3-state Potts model on the fluorite lattice, with J₁, J₂, J₃ and J₃′

The infinite fluorite lattice has sites (0,0,0) of type A and (1,1,−1), (1,1,1) of type B, repeated with periods (2,2,0), (2,0,2) and (0,2,2), with metric R² = x² + y² + z². Each site has one of 3 colours s, and H = Σ J δ(sᵢ, sⱼ), counting each pair once, with couplings labelled by symmetry class.

class | R² | example | pairs per site
1 | 3 | (0,0,0) to (1,1,1), A–B | 8/3
2 | 4 | (−1,1,1) to (1,1,1), B–B | 2
3 | 8 | (−1,−1,1) to (1,1,1), B–B | 4
3′ | 8 | (0,0,0) to (2,2,0), A–A | 2

Bound the ground-state energy per site, E₀, for (J₁, J₂, J₃, J₃′) = (5, 4, −2, 2), (−5, 4, 2, 1) and (−10, 8, 1, 4).

With spatial averages P = ⟨δ(sᵢ, sⱼ)⟩, the energy per site is E = (8/3)J₁P₁ + 2J₂P₂ + 4J₃P₃ + 2J₃′P₃′. An inequality that holds in every state of a small cluster can be averaged over all the cluster's symmetry images. That makes it a linear constraint on these moments in any configuration, periodic or not. Below, a, b, c, … are the values on a cluster's sites, in order, and brackets give the classes of their pairs. Each step adds a constraint that the last optimum violates, and minimizes E again. The steps were picked from a wider search, with the final certificate known.

For (5, 4, −2, 2), E = (40/3)P₁ + 8P₂ − 8P₃ + 4P₃′. Term by term, E ≥ −8 at the moments (P₁, P₂, P₃, P₃′) = (0, 0, 1, 0).
On the rhombus a (1,1,−1), b (0,0,0), c (2,2,0), d (1,1,1) [ab, ac, bd, cd in class 1; ad in 2; bc in 3′], unit weights give ⟨Σ N²⟩ = 4 + 8P₁ + 2P₂ + 2P₃′ ≥ 4+1+1, or L₁ = −1 + 4P₁ + P₂ + P₃′ ≥ 0. Here N is the total weight of the sites of one colour, and 3 integers with a given sum have the least Σ N² when as equal as possible. It was −1 at the last optimum; now linear programming gives E ≥ −14/3 at (1/4, 0, 1, 0).
On the regular tetrahedron a (0,0,0), b (2,2,0), c (2,0,2), d (0,2,2) [all pairs in class 3′], unit weights give ⟨Σ N²⟩ = 4 + 12P₃′ ≥ 4+1+1, or L₂ = −1 + 6P₃′ ≥ 0. It was −1; now E ≥ −41/9 at (5/24, 0, 1, 1/6).
On the centred tetrahedron a (0,0,0), b (2,2,0), c (1,1,1), d (2,0,2), e (0,2,2) [ac, bc, cd, ce in 1; ab, ad, ae, bd, be, de in 3′], unit weights give ⟨Σ N²⟩ = 5 + 8P₁ + 12P₃′ ≥ 4+4+1, or L₃ = −1 + 2P₁ + 3P₃′ ≥ 0. It was −1/12; now E ≥ −68/15 at (1/5, 0, 1, 1/5).
On a (0,0,0), b (2,2,0), c (1,−1,1), d (−1,1,1), e (1,1,1), f (2,0,2) [ac, ad, ae, be, cf, ef in 1; ce, de in 2; cd in 3; ab, af, bf in 3′; bc, bd, df in a further class 4, with R² = 11], weights 1, 1, 2, −1, 1, 1 give ⟨Σ N²⟩ = 9 + 12P₁ + 2P₂ − 4P₃ + 6P₃′ ≥ 4+4+1, or L₄ = 6P₁ + P₂ − 2P₃ + 3P₃′ ≥ 0. It was −1/5; now E ≥ −40/9 at (1/6, 0, 1, 1/3).
On (0,0,0), (1,−1,1), (3,1,1) [ab in 1; bc in 3; ac in 4], weights 1, 1, −1 give ⟨Σ N²⟩ = 3 + 2P₁ − 2P₃ − 2P₄ ≥ 1, or 1 + P₁ − P₃ − P₄ ≥ 0. On a (0,0,0), b (2,2,0), c (1,−1,1), d (−1,1,1), e (1,1,1), f (2,0,2), g (0,2,2) [ac, ad, ae, be, cf, dg, ef, eg in 1; ce, de in 2; cd in 3; ab, af, ag, bf, bg, fg in 3′; bc, bd, cg, df in 4], weights 1, 1, 1, 1, 2, 1, 1 give ⟨Σ N²⟩ = 10 + 24P₁ + 8P₂ + 2P₃ + 12P₃′ + 8P₄ ≥ 9+9+4, or −6 + 12P₁ + 4P₂ + P₃ + 6P₃′ + 4P₄ ≥ 0. Adding these two with weights 4 and 1 cancels P₄ and leaves L₅ = −2 + 16P₁ + 4P₂ − 3P₃ + 6P₃′ ≥ 0. It was −1/3; now E ≥ −13/3 at (1/8, 0, 1, 1/2).
The certificate is E + 13/3 = 2L₁ + (1/3)L₅ + (14/3)P₂ + 7(1 − P₃), in which no term is negative. From above, a search of periodic cells suggests colour 1 at (0,0,0), (2,2,0), (0,2,2); colour 2 at (3,1,1), (1,3,1), (1,1,3), (3,3,3); otherwise colour 3, with periods (4,0,0), (0,4,0), (0,0,4) (12-site cell). Per cell 4 of 32, 0 of 24, 48 of 48 and 12 of 24 pairs are alike, which matches the optimum, so E₀ = −13/3.
Relative to the ordering energy (a uniformly random configuration’s energy minus this one’s), 52/9 + 13/3 = 91/9, the gap went 36%, 3.3%, 2.2%, 2.0%, 1.1%, 0, and dropping one constraint reopens it to 3.3% (L₁) or 1.1% (L₅). For general couplings the multipliers are 2J₁ − 4J₃′ on L₁, (3J₃′ − J₁)/3 on L₅, (6J₂ − 2J₁)/3 on P₂ and J₁ − 4J₃ − 3J₃′ on (1 − P₃). Varying J₃′ alone, the proof holds for 5/3 ≤ J₃′ ≤ 5/2. Below 5/3 the structure is beaten by colour 1 where x + y + z ≡ 0 mod 4; colour 2 for 3; otherwise colour 3 (3-site cell), with moments (0, 0, 1, 1). Above 5/2 it is beaten by colour 1 at (0,0,0), (2,2,0); colour 2 at (3,1,1), (1,3,1), (0,2,2), (1,1,3), (3,3,3); otherwise colour 3, with periods (4,0,0), (0,4,0), (0,0,4) (12-site cell), with moments (1/4, 0, 1, 1/6).

For (−5, 4, 2, 1), E = −(40/3)P₁ + 8P₂ + 8P₃ + 2P₃′. With L₁ to L₅, E ≥ −13 at (1, 0, 0, 1/6).
On (0,0,0), (−1,1,1), (1,1,1) [ab, ac in 1; bc in 2], weights −1, 1, 1 give ⟨Σ N²⟩ = 3 − 4P₁ + 2P₂ ≥ 1, or L₆ = 1 − 2P₁ + P₂ ≥ 0. It was −1; now E ≥ −19/3 at (1/2, 0, 0, 1/6).
On the regular tetrahedron a (1,−1,−1), b (3,1,−1), c (3,−1,1), d (1,1,1) [all pairs in class 3], unit weights give ⟨Σ N²⟩ = 4 + 12P₃ ≥ 4+1+1, or L₇ = −1 + 6P₃ ≥ 0. It was −1; now E ≥ −5 at (1/2, 0, 1/6, 1/6).
On the tetrahedron a (0,0,0), b (1,−1,1), c (−1,1,1), d (1,1,1) [ab, ac, ad in 1; bd, cd in 2; bc in 3], weights −1, 1, 1, 1 give ⟨Σ N²⟩ = 4 − 6P₁ + 4P₂ + 2P₃ ≥ 1+1, or L₈ = 1 − 3P₁ + 2P₂ + P₃ ≥ 0. It was −1/3; now E ≥ −37/9 at (5/6, 2/3, 1/6, 1/6).
On the tetrahedron a (0,0,0), b (2,2,0), c (1,1,1), d (2,0,2) [ac, bc, cd in 1; ab, ad, bd in 3′], weights 1, 1, −1, 1 give ⟨Σ N²⟩ = 4 − 6P₁ + 6P₃′ ≥ 1+1, or L₉ = 1 − 3P₁ + 3P₃′ ≥ 0. It was −1; now E ≥ −11/3 at (1/2, 1/6, 1/6, 1/6).
On a (1,−1,−1), b (1,1,−1), c (0,0,0), d (4,0,0), e (1,−1,1), f (1,1,1) [ac, bc, ce, cf in 1; ab, ae, bf, ef in 2; af, be in 3; ad, bd, de, df in 4; cd in a further class 6′, with R² = 16], weights 1, 1, −1, 1, 1, 1 give ⟨Σ N²⟩ = 6 − 8P₁ + 8P₂ + 4P₃ + 8P₄ − 2P₆′ ≥ 4+1+1, or −4P₁ + 4P₂ + 2P₃ + 4P₄ − P₆′ ≥ 0. On a (1,1,−1), b (3,1,−1), c (0,0,0), d (4,0,0), e (2,2,0), f (1,1,1), g (3,1,1) [ac, ae, bd, be, cf, dg, ef, eg in 1; ab, af, bg, fg in 2; ag, bf in 3; ce, de in 3′; ad, bc, cg, df in 4; cd in 6′], weights 1, 1, −1, −1, −1, 1, 1 give ⟨Σ N²⟩ = 7 − 16P₁ + 8P₂ + 4P₃ + 4P₃′ − 8P₄ + 2P₆′ ≥ 1, or 3 − 8P₁ + 4P₂ + 2P₃ + 2P₃′ − 4P₄ + P₆′ ≥ 0. Adding these two cancels P₄ and P₆′ and leaves L₁₀ = 3 − 12P₁ + 8P₂ + 4P₃ + 2P₃′ ≥ 0. It was −2/3; now E ≥ −31/9 at (5/6, 2/3, 1/6, 1/2).
On the tetrahedron a (1,1,−1), b (0,0,0), c (1,−1,1), d (−1,1,1) [ab, bc, bd in 1; ac, ad, cd in 3], weights 1, −1, 1, 1 give ⟨Σ N²⟩ = 4 − 6P₁ + 6P₃ ≥ 1+1, or L₁₁ = 1 − 3P₁ + 3P₃ ≥ 0. It was −1; now E ≥ −3 at (1/2, 1/6, 1/6, 1/2).
The certificate is E + 3 = (4/9)L₇ + L₁₀ + (4/9)L₁₁. Take colour 1 at (1,1,1), (−1,3,3), (3,3,3), (1,1,5); colour 2 at (1,1,−1), (0,0,0), (2,2,0), (1,−1,1), (1,3,1), (3,3,1), (0,−2,2), (−2,0,2), (−1,1,3), (3,1,3); otherwise colour 3, with periods (4,4,0), (4,0,4), (0,4,4) (24-site cell). Per cell 32 of 64, 8 of 48, 16 of 96 and 24 of 48 pairs are alike, which matches the optimum, so E₀ = −3.
Relative to the ordering energy, 14/9 + 3 = 41/9, the gap went 220%, 73%, 44%, 24%, 15%, 9.8%, 0, and dropping one constraint reopens it to 9.8% (L₇), 15% (L₁₀) or 9.8% (L₁₁). The simpler choice of colour 1 where x − z ≡ 0 mod 3; colour 2 for 1; otherwise colour 3 (9-site cell) has moments (1/2, 1/3, 1/6, 1/6), so the certificate's nonzero term is L₁₀ = 2/3, and it lies 2/3 above the lower bound.

For (−10, 8, 1, 4), E = −(80/3)P₁ + 16P₂ + 4P₃ + 8P₃′. With L₁ to L₁₁, E ≥ −28/3 at (1/2, 0, 2/3, 1/6).
On a (1,−1,−1), b (1,1,−1), c (3,1,−1), d (0,0,0), e (2,2,0), f (1,−1,1), g (3,−1,1), k (1,1,1), l (3,1,1), m (2,0,2), with [ab] for δ(a, b), add these lines, whose means follow the arrows:
  −2([ad] + [ce] + [gm]) − 3([bd] + [be] + [df] + [el] + [fm] + [lm]) − 8([dk] + [ek] + [km]) → −48P₁
  6([bk] + [fk] + [kl]) + [ab] + [af] + [bc] + [cl] + [fg] + [gl] → 24P₂
  [bf] + [bl] + [fl] − ([ac] + [ag] + [cg]) → 0, in class 3
  5([de] + [dm] + [em]) → 15P₃′
  [ae] + [am] + [cd] + [cm] + [dg] + [eg] − 2([bm] + [dl] + [ef]) → 0, in class 4
Over 3¹⁰ states the least sum is −19, so L₁₂ = 19 − 48P₁ + 24P₂ + 15P₃′ ≥ 0. It was −5/2; now E ≥ −617/72 at (43/96, 0, 49/96, 1/6).
On a (1,−1,−1), b (3,−1,−1), c (1,1,−1), d (3,1,−1), e (2,−2,0), f (0,0,0), g (4,0,0), k (2,2,0), l (1,−1,1), m (3,−1,1), o (1,1,1), p (3,1,1), add:
  −([ae] + [af] + [be] + [bg] + [cf] + [ck] + [dg] + [dk] + [el] + [em] + [fl] + [fo] + [gm] + [gp] + [ko] + [kp]) → −16P₁
  2([al] + [bm] + [co] + [dp]) + [ab] + [ac] + [bd] + [cd] + [lm] + [lo] + [mp] + [op] → 16P₂
  [am] + [ao] + [bl] + [bp] + [cl] + [cp] + [dm] + [do] → 8P₃
  [ef] + [eg] + [fk] + [gk] → 4P₃′
Over 3¹² states the least sum is −2, so L₁₃ = 1 − 8P₁ + 8P₂ + 4P₃ + 2P₃′ ≥ 0. It was −5/24; now E ≥ −17/2 at (1/2, 5/48, 11/24, 1/6).
On a (1,−1,−1), b (1,1,−1), c (0,0,0), d (4,0,0), e (1,−1,1), f (1,1,1) [ac, bc, ce, cf in 1; ab, ae, bf, ef in 2; af, be in 3; ad, bd, de, df in 4; cd in 6′], weights 1, 1, −1, 1, 1, 1 give ⟨Σ N²⟩ = 6 − 8P₁ + 8P₂ + 4P₃ + 8P₄ − 2P₆′ ≥ 4+1+1, or −4P₁ + 4P₂ + 2P₃ + 4P₄ − P₆′ ≥ 0. On a (2,0,−2), b (2,−2,0), c (0,0,0), d (4,0,0), e (2,2,0), f (1,1,1), g (2,0,2) [cf, ef, fg in 1; ab, ac, ad, ae, bc, bd, bg, ce, cg, de, dg, eg in 3′; af, bf, df in 4; ag, be, cd in 6′], weights 1, 1, 1, 1, 1, −1, 1 give ⟨Σ N²⟩ = 7 − 6P₁ + 24P₃′ − 6P₄ + 6P₆′ ≥ 4+4+1, or −1 − 3P₁ + 12P₃′ − 3P₄ + 3P₆′ ≥ 0. On a (1,1,−1), b (0,0,0), c (2,2,0), d (1,−1,1), e (1,1,1), f (3,1,1), g (2,0,2) [ab, ac, bd, be, ce, cf, dg, eg, fg in 1; ae, de, ef in 2; ad, af, df in 3; bc, bg, cg in 3′; ag, bf, cd in 4], weights 1, −1, −1, 1, 2, 1, −1 give ⟨Σ N²⟩ = 10 − 24P₁ + 12P₂ + 6P₃ + 6P₃′ − 6P₄ ≥ 1+1, or 4 − 12P₁ + 6P₂ + 3P₃ + 3P₃′ − 3P₄ ≥ 0. Adding these three with weights 3, 1 and 3 cancels P₄ and P₆′ and leaves L₁₄ = 11 − 51P₁ + 30P₂ + 15P₃ + 21P₃′ ≥ 0. It was −1; now E ≥ −455/54 at (1/2, 25/432, 37/72, 13/54).
The certificate is E + 455/54 = (5/18)L₁₀ + (1/3)L₁₂ + (4/9)L₁₃ + (2/27)L₁₄. Take colour 1 at (1,3,−1), (0,0,0), (1,1,1), (1,3,5), (0,2,6), (1,1,7); colour 2 at (0,0,−4), (1,1,−3), (1,3,1), (0,2,2), (1,1,3), (1,3,7); otherwise colour 3, with periods (2,2,0), (2,−2,0), (0,0,12) (18-site cell). Per cell 24 of 48, 0 of 36, 48 of 72 and 12 of 36 pairs are alike, and the moments are (1/2, 0, 2/3, 1/3), so −455/54 ≤ E₀ ≤ −8. The gap, (5/18)·(1/3) + (4/9)·(1/3) + (2/27)·(5/2) = 23/54, comes from L₁₀ = 1/3, L₁₃ = 1/3 and L₁₄ = 5/2. The search did not close it.
Relative to the ordering energy, 4/9 + 8 = 76/9, the gap went 16%, 6.7%, 5.9%, 5.0%, and dropping one constraint widens it to 5.8% (L₁₀), 13% (L₁₂), 5.8% (L₁₃) or 5.9% (L₁₄). The simpler choice of colour 1 where 3x + 3y + z ≡ 0, 1, 5 mod 12; colour 2 for 3, 7, 8; otherwise colour 3 (9-site cell) has moments (1/2, 1/18, 5/9, 1/3), so the certificate's nonzero terms are L₁₀ = 1/3, L₁₂ = 4/3, L₁₃ = 1/3 and L₁₄ = 5/2, and it lies (5/18)·(1/3) + (1/3)·(4/3) + (4/9)·(1/3) + (2/27)·(5/2) = 47/54 above the lower bound.

The searches whose results were kept took 1 s.